A particle in a convex hexagon

The vertices are A(0, 0), B(2, 0), C(4, 1), D(2, 4), E(1, 4) and F(0, 1). Bound the lowest eigenvalue λ of the continuum −∇² with hard walls.

Bounds are rounded outwards (lower ones down, upper ones up), and mean energies are rounded up. Gaps and errors come from the printed bounds.

Each side has a linear function d that vanishes on it, and a point's distance from it is d/|∇d|.

side | function | length | value at (2, 3/2) | length/distance
AB | d₁ = y | 2 | 3/2 | 4/3
BC | d₂ = 2y + 2 − x | √5 | 3 | 5/3
CD | d₃ = 14 − 3x − 2y | √13 | 5 | 13/5
DE | d₄ = 4 − y | 1 | 5/2 | 2/5
EF | d₅ = 3x + 1 − y | √10 | 11/2 | 20/11
FA | d₆ = x | 1 | 2 | 1/2

The area is S = 10.5, the perimeter P = 13.004, and the last column adds up to Q = 8.3182. As 9d₂ + 5d₃ + 8d₅ = 96, the inradius is R ≤ 96/(9√5 + 5√13 + 8√10) ≤ 1.513. With j = 2.4048255… the first zero of J₀, the classical inequalities for convex regions give:

name | inequality | bound
Hersch | λ ≥ (π/2R)² | 1.077
Makai | λ ≥ (πP/4S)² | 0.9461
Faber–Krahn | λ ≥ πj²/S | 1.730
Pólya–Szegő | λ ≤ j²Q/2S | 2.291
Pólya | λ ≤ (πP/2S)² | 3.785

Next, |∇ψ|² = (7/9)(∂yψ)² + (2/27)(3∂xψ − ∂yψ)² + (1/27)(3∂xψ + 2∂yψ)². The longest chords in these directions are 4×(0, 1) (between E and (1, 0)), (6/5)×(3, −1) (between C and (2/5, 11/5)) and (14/13)×(3, 2) (between A and (42/13, 28/13)). On a chord t×v, the squared derivative along v costs at least π²/t², so λ ≥ π²(7/144 + 25/486 + 169/5292) ≥ 1.302.

Barta's bound is the infimum of −∇²φ/φ for a positive φ. With φ = d₁^0.4 d₂^0.6 d₃^0.9 d₄^0.2 d₅^0.9 d₆^0.1 that ratio is

0.24/d₁² + 1.2/d₂² + 1.17/d₃² + 0.16/d₄² + 0.9/d₅² + 0.09/d₆² − 0.96/(d₁d₂) + 1.44/(d₁d₃) + 0.16/(d₁d₄) + 0.72/(d₁d₅) + 1.08/(d₂d₃) + 0.48/(d₂d₄) + 5.4/(d₂d₅) + 0.12/(d₂d₆) − 0.72/(d₃d₄) + 11.34/(d₃d₅) + 0.54/(d₃d₆) − 0.36/(d₄d₅) − 0.54/(d₅d₆).

Exact Bernstein coefficients on 14 triangles show it to be at least 1.26. At (1.8, 1.6), where d = (1.6, 3.4, 5.4, 2.4, 4.8, 1.8), it is 1.270. This bound is below Faber–Krahn's.

Crouzeix–Raviart elements prove λ₂ ≥ 4.37, so Temple's bound is mean − variance/(4.37 − mean). The trial states are d₁d₂d₃d₄d₅d₆ times a polynomial. The mean energy and variance below belong to the polynomial that is best for Temple, and Rayleigh's upper bound has its own.

degree | terms | mean | variance | Temple | Rayleigh | gap/Rayleigh | time
0 | 1 | 2.2237 | 2.2553 | 1.172 | 2.2237 | 47% | 8 ms
1 | 3 | 2.113 | 1.567 | 1.418 | 2.040 | 30% | 9 ms
2 | 6 | 2.387 | 1.53 | 1.615 | 2.015 | 20% | 10 ms
4 | 15 | 2.391 | 1.228 | 1.770 | 1.987 | 11% | 20 ms
6 | 28 | 2.456 | 1.13 | 1.865 | 1.980 | 5.8% | 30 ms
8 | 45 | 2.4803 | 1.103 | 1.896 | 1.9765 | 4.1% | 50 ms

Lehmann–Goerisch with 736 quintic finite-element functions gives 1.973718 ≤ λ ≤ 1.973719. Measured from the latter, Temple's error at degree 8 is about 28 times Rayleigh's. At F, with 161.6°, ψ grows as r^1.11, but these polynomials as r².